Weighted clusters for a compass-type model on a four-coordinated trigonal net, K = (1, 0.6)

Spins 1/2 with Pauli matrices σ = (X, Y, Z) sit on an infinite four-coordinated trigonal net. Its 3D cell has three sites (A1 to A3), and A3(0,0,1) is A3 shifted by (0,0,1) cells. Each cell's six bonds form two symmetry classes:
class 1, K₁ = 1: x-bonds A1–A2, A1–A3, A2–A3(0,0,1) (making chains)
class 2, K₂ = 0.6: y-bonds A1–A2(1,1,1), A1–A3(0,1,0), A2–A3(−1,0,1) (making chains)
H = Σ K σᵞᵢσᵞⱼ counts each bond once. Here γ is the bond's own axis. Bound the ground-state energy per site, e.

Bounds are rounded outwards (lower ones down, upper ones up), and a tiny safety margin can shift even round values. Gaps and percentages come from the printed numbers.

Let k₁, k₂ be the means of ⟨σᵞσᵞ⟩ over each class. Then e = k₁ + 0.6 k₂. A site's half of its bonds splits by axis into anticommuting sums, with norms (1, 0.6) at A1. Their squares add, so e ≥ −√(1² + 0.6²) ≥ −1.1662.

Any state bounds e from above. These repeat a unit along the given cell vectors, perhaps with commuting or disjoint gates on top, so that interval arithmetic can evaluate them on the infinite lattice.
optimized unit | repeated by | e ≤
six unentangled spins | (1,0,0) (0,1,0) (0,0,2) | −1 + 10⁻⁶
six spins with 12 commuting gates exp(−iθSᶻSᶻ), one a bond, in local axes | (1,0,0) (0,1,0) (0,0,2) | −1.0444
one 12-site cluster | (1,1,−1) (1,0,1) (0,1,2) | −1 + 10⁻⁶
one 12-site cluster joined by three 4-site gates | (1,1,−1) (1,0,1) (0,1,2) | −1.0376

For Anderson's cluster bound, spread one cell's total couplings, 3 for k₁ and 1.8 for k₂, over the matching terms in a cluster, to make an operator W. Averaged over its symmetry copies, ⟨W⟩ = 3e in the ground state, so e ≥ λ/3 for its lowest eigenvalue λ. The weights can be tuned, and other terms added with weights that cancel over equivalent places, since neither changes that average. These are five of 38 clusters tried with tuned weights, each the best trade-off of bound and simplicity in its size range, except IV, picked as a weaker contrast:
I, a class-1 bond with four of its six neighbours: A1, A2, A3, A3(0,0,1), A1(−1,−1,−1), A2(1,1,1)
II, a class-1 bond with four of its six neighbours and two further sites: A1, A2, A3, A3(0,0,1), A1(−1,−1,−1), A2(1,1,1), A1(0,−1,1), A2(1,0,−1)
III, A1 with its four neighbours and six further sites: A1, A2, A3, A3(0,1,0), A2(1,1,1), A2(0,0,−1), A3(0,0,1), A1(0,−1,0), A1(−1,−1,−1), A1(0,1,0), A1(1,1,1)
IV, a 9-site ring with two of its 18 neighbours: A1, A2, A3(0,0,1), A2(1,0,0), A1(0,−1,−1), A2(0,−1,−1), A3(0,−1,0), A1(0,−1,0), A3, A2(0,−1,0), A2(0,0,−1)
V, A1 with its four neighbours and eight further sites: A1, A2, A3, A3(0,1,0), A2(1,1,1), A2(0,0,−1), A3(0,0,1), A1(0,−1,0), A1(−1,−1,−1), A1(0,1,0), A1(1,1,1), A2(1,1,−1), A3(0,1,2)

The table has certified lower bounds on e, with the number of free weights in brackets. The gap is from a row's best bound to the best trial state's energy, relative to that energy's magnitude, 1.0444.
cluster | sites | bonds by class | equal weights | tuned weights | added pair terms | added four-site terms | gap | seconds
I | 6 | 3+2 | −1.1339 | −1.1146 (1) | −1.1146 (3) | none free | 6.7% | 0.3
II | 8 | 3+4 | −1.1135 | −1.1007 (2) | −1.1007 (9) | not run | 5.4% | 0.2
III | 11 | 6+4 | −1.1149 | −1.0766 (3) | −1.0684 (27) | not run | 2.3% | 8
IV | 11 | 8+3 | −1.2603 | −1.1662 (4) | −1.0962 (36) | not run | 5.0% | 8
V | 13 | 6+6 | −1.1166 | −1.0739 (4) | −1.0583 (39)* | not run | 1.3% | 61
A * marks a search that stopped early. On V, tuned weights close 59% of the gap from −1.1166 and added pair terms 22%.

Number the sites of III from 1 to 11. Each row's terms share its weight evenly.
for | terms | equal weight | mean in a ground state of that W | tuned weight
k₁ | 1–2, 1–3 | 1 | −0.812 | 2.6
k₁ | 2–7, 3–6 | 1 | −0.896 | 0
k₁ | 4–10, 5–11 | 1 | −0.935 | 0.4
k₂ | 1–4, 1–5 | 0.9 | −0.340 | 1.2
k₂ | 2–9, 3–8 | 0.9 | −0.439 | 0.6
Equal weights let k₁ be −0.935 on 4–10 but −0.812 on the equivalent 1–2. Tuning gives these two terms the weights 0.20 and 1.3, and both means become −0.898 in a mixture of the tuned W's lowest states. With these rounded weights, interval Cholesky factorization proves W ≥ −3.2300, so e ≥ −1.0767. The table's −1.0766 comes from a separate certificate, with the weights tuned to seven decimals.

The best lower bound is the table's entry for V with added pair terms, whose certificate isn't printed. So −1.0583 ≤ e ≤ −1.0444, which is 0.0444 to 0.0583 below the unentangled state's −1. Diagonalizing 12 sites with periods (1,1,2) (1,0,−1) (0,1,−1) gives an uncertified −1.0476.
uncertified mean | optimum of cluster V | best trial state | difference × coefficient in e
k₁ | −0.9182 | −0.9565 | −0.0383
k₂ | −0.2331 | −0.1466 | 0.0519
The last column adds up to 0.0136, which differs from cluster V's gap of 0.0139 as its optimum's means are only approximate.

Retuning cluster III, without added terms, at other values of K₂ gives these bounds, beside its uncertified means:
K₂ | e ≥ | k₁ | k₂
0 | −1.0001 | −1.00 | 0.00
0.2 | −1.0072 | −0.99 | −0.07
0.4 | −1.0309 | −0.96 | −0.17
0.8 | −1.1522 | −0.78 | −0.46
1 | −1.2621 | −0.63 | −0.63
1.4 | −1.5617 | −0.39 | −0.84
Used as a trial state at another K₂, the original ground state has energy e + (k₂)(K₂ − 0.6), which can't be below that row's bound. Since e ≤ −1.0444, K₂ = 0.8 gives k₂ ≥ (−1.1522 + 1.0444)/0.2 ≥ −0.539 and K₂ = 0.2 gives k₂ ≤ (−1.0072 + 1.0444)/(−0.4) ≤ −0.093.